Barta's bound for the Heisenberg model on an 11-site fragment of the square lattice

For 11 spins 1/2, H = Σ Sᵢ·Sⱼ over 12 bonds: 1–2, 1–4, 2–5, 3–4, 3–6, 4–5, 6–9, 7–8, 7–10, 8–9, 8–11, 10–11. Bound the lowest energy E with total Sᶻ = 1/2, and the step from E to the lowest energy with Sᶻ = 3/2.

Bounds are rounded outwards (lower ones down, upper ones up) unless marked “about”. Errors and the step's range come from the printed bounds.

Rotating the sublattice {2,4,6,8,10} by π about z (Marshall) makes every exchange element −1/2, so E ≥ min Hψ/ψ for any ψ > 0 on the 462 configurations with 5 spins down. By Lieb–Mattis the ground state has spin (6 − 5)/2 = 1/2, so E is its energy. If a counts antiparallel bonds, ψ = 1 has Hψ/ψ = 3 − a. As a is at most 12 and averages 12×2×5×6/(11×10) = 72/11, −9 ≤ E ≤ −3.545.

Take ψ = tᵃ with t = 1.39. Exchanging an antiparallel bond's spins adds −½t^(the change in a) to the diagonal energy. The worst configuration at each a:
a | configurations | down spins of the worst | Hψ/ψ
12 | 1 | {2,4,6,8,10} | −3 − ½(6t⁻² + 6t⁻³) ≥ −5.670
11 | 4 | {1,5,6,8,10} | −2.5 − ½(1 + 2t⁻¹ + 5t⁻² + 3t⁻³) ≥ −5.572
10 | 15 | {2,4,6,7,8} | −2 − ½(t² + t + t⁻¹ + 4t⁻² + 3t⁻³) ≥ −5.615
9 | 34 | {2,4,6,7,10} | −1.5 − ½(t³ + t² + 1 + 3t⁻² + 3t⁻³) ≥ −5.644
8 | 66 | {2,3,4,7,8} | −1 − ½(2t² + 2t + 2t⁻¹ + 2t⁻²) ≥ −5.560
7 | 112 | {1,2,6,7,8} | −0.5 − ½(t³ + 2t² + t + 1 + t⁻¹ + t⁻²) ≥ −5.589
6 | 113 | {1,3,4,7,8} | −½(t³ + 3t² + 2t) ≥ −5.631
5 | 80 | {1,2,7,8,9} | 0.5 − ½(2t³ + 3t²) ≥ −5.084
4 | 15 | {1,2,3,6,9} | 1 − ½(t³ + t² + 2t) ≥ −2.699
3 | 20 | {1,3,4,6,9} | 1.5 − ½(2t³ + t²) ≥ −2.152
1 | 2 | {1…5} | 2.5 − ½(t²) ≥ 1.533
So E ≥ −5.670. Raising t worsens the row a = 9, and lowering it a = 12. Numerically, those values of a hold 22% and 14% of the true state's weight.

For comparison, H is the sum of the stars of 2 and 3 bonds around {2,4,6,8,10}, with the minima −(2 + 2)/4 and −(3 + 2)/4, so E ≥ −3×1 − 2×1.25 = −5.5.

The eigenvector certifies −5.27995 ≤ E ≤ −5.27994. Barta's and Rayleigh's bounds, each optimized, with parameters counted after symmetry and errors relative to that upper end:
  tᵃ (1 parameter): −5.656 (7.1%) and −4.946 (6.3%)
  a factor per bond and site (8 parameters): −5.493 (4.0%) and −5.003 (5.2%)
  + pairs at distance 2 (13 parameters): −5.373 (1.8%) and −5.245 (0.66%)
  + all pairs (20 parameters, 0.1 s): −5.338 (1.1%) and −5.27929 (0.012%)
Rayleigh's best t is about 1.592, and at its unrounded value Barta's bound is about −7.6.

With 4 spins down, such functions give [−4.414, −4.3296]. So by them alone the step lies between −4.414 + 5.27929 = 0.86529 and −4.3296 + 5.338 = 1.0084. That sector's eigenvector certifies [−4.33459, −4.33458], and the two eigenvectors narrow the difference to [0.94535, 0.94537].